The vorticity at which a superconducting disc nucleates in a non-uniform field

The linearized Ginzburg–Landau operator H = (−i∇ − A)² − 16r² acts on the continuum disc r < 1, with ∂ψ/∂r = 0 at r = 1. The field is B = 4 − 16r², so A_φ = 2r − 4r³. Which angular factor e^(imφ) has the lowest level E, and what is E?

Bounds are rounded outwards (lower ones down, upper ones up). Gaps come from the printed numbers.

The enclosed flux is Φ = 2r² − 4r⁴ quanta, and sector m has the potential (m − Φ)²/r² − 16r². Since −2 ≤ Φ ≤ 0.25, any m < −2 or m > 1 has a higher potential everywhere than the nearer of those two, and can't be lowest. Put x = r² and write the radial function as r^|m| f(x). For f > 0 obeying the boundary conditions, a sector's lowest level lies within the range of Hf/f (Barta). When its numerator and denominator are expanded in x^j(1 − x)^(n − j), with n the larger degree, Hf/f is a weighted mean of the ratios of their coefficients. Numerical solutions suggest separating the sectors at −7.6.

m = 0: Hf = −4x f″ − 4f′ − (12x + 16x² − 16x³)f, with f′(1) = 0.
  f = 3 + 6x + 3x² − 8x³ + 3x⁴, f′ = 6 + 6x − 24x² + 12x³,
  Hf/f = (−24 − 84x + 168x² − 276x³ + 144x⁴ + 140x⁵ − 176x⁶ + 48x⁷)/(3 + 6x + 3x² − 8x³ + 3x⁴).
The ratios are −24/3 ≈ −8.000, −252/27 ≈ −9.333, −840/102 ≈ −8.235, −1536/202 ≈ −7.604, −1800/226 ≈ −7.965, −1168/144 ≈ −8.111, −400/49 ≈ −8.163, −60/7 ≈ −8.571, all below −7.6.

m = −2: Hf = −4x f″ − 12f′ + (8 − 28x − 16x² + 16x³)f, with f′(1) = −f(1).
  f = 1 + x − x², f′ = 1 − 2x,
  Hf/f = (−4 + 12x − 52x² + 28x³ + 32x⁴ − 16x⁵)/(1 + x − x²).
The ratios are −4/1 ≈ −4.00, −8/6 ≈ −1.33, −44/13 ≈ −3.38, −96/13 ≈ −7.38, −40/6 ≈ −6.67, 0/1 ≈ 0.00, all above −7.6.

m = −1: Hf = −4x f″ − 8f′ + (4 − 20x − 16x² + 16x³)f, with f′(1) = −½f(1).
  f = 11 + 15x − 17x³ + 7x⁴, f′ = 15 − 51x² + 28x³,
  Hf/f = (−76 − 160x + 340x² − 692x³ + 608x⁴ + 132x⁵ − 384x⁶ + 112x⁷)/(11 + 15x − 17x³ + 7x⁴).
The ratios are −76/11 ≈ −6.91, −692/92 ≈ −7.52, −2216/321 ≈ −6.90, −4052/593 ≈ −6.83, −4620/624 ≈ −7.40, −2792/375 ≈ −7.45, −856/120 ≈ −7.13, −120/16 ≈ −7.50, all above −7.6.

m = 1: Hf = −4x f″ − 8f′ − (4 + 4x + 16x² − 16x³)f, with f′(1) = −½f(1).
  f = 3 − x, f′ = −1,
  Hf/f = (−4 − 8x − 44x² + 64x³ − 16x⁴)/(3 − x).
The ratios are −4/3 ≈ −1.33, −24/11 ≈ −2.18, −92/15 ≈ −6.13, −64/9 ≈ −7.11, −8/2 ≈ −4.00, all above −7.6.

So the ground state has m = 0. Polynomials fitted to flatten Hf/f about the numerical energies, checked exactly, for it and for m = −1, which lies about 0.934 higher:
degree | E ≥ | E ≤ | m = −1 level ≥ | ≤ | E's gap/splitting | seconds
3 | −9.0 | −7.0 | −8.4 | −5.8 | 2.1 | 0.01
4 | −8.35 | −8.06 | −7.36 | −7.19 | 0.31 | 0.02
6 | −8.2109 | −8.2026 | −7.2752 | −7.2700 | 0.0089 | 0.02
8 | −8.20684 | −8.20660 | −7.27263 | −7.27250 | 2.6e-4 | 0.03
11 | −8.20672369 | −8.20672302 | −7.27256814 | −7.27256736 | 7.2e-7 | 0.05

The candidate sectors' lowest levels are about −4.000 (m = −2), −7.273 (m = −1), −8.207 (m = 0) and −4.707 (m = 1). The commutator bound H ≥ −B − 16r² would claim −4, which is false here: it omits a boundary term.

The lowest sector as B is scaled:
factor | m | lower | upper
0.3 | 0 | −9.0405 | −9.0404
0.55 | 0 | −8.8425 | −8.8424
0.85 | 0 | −8.4571 | −8.4570
1 | 0 | −8.2068 | −8.2067
1.1 | 0 | −8.0196 | −8.0195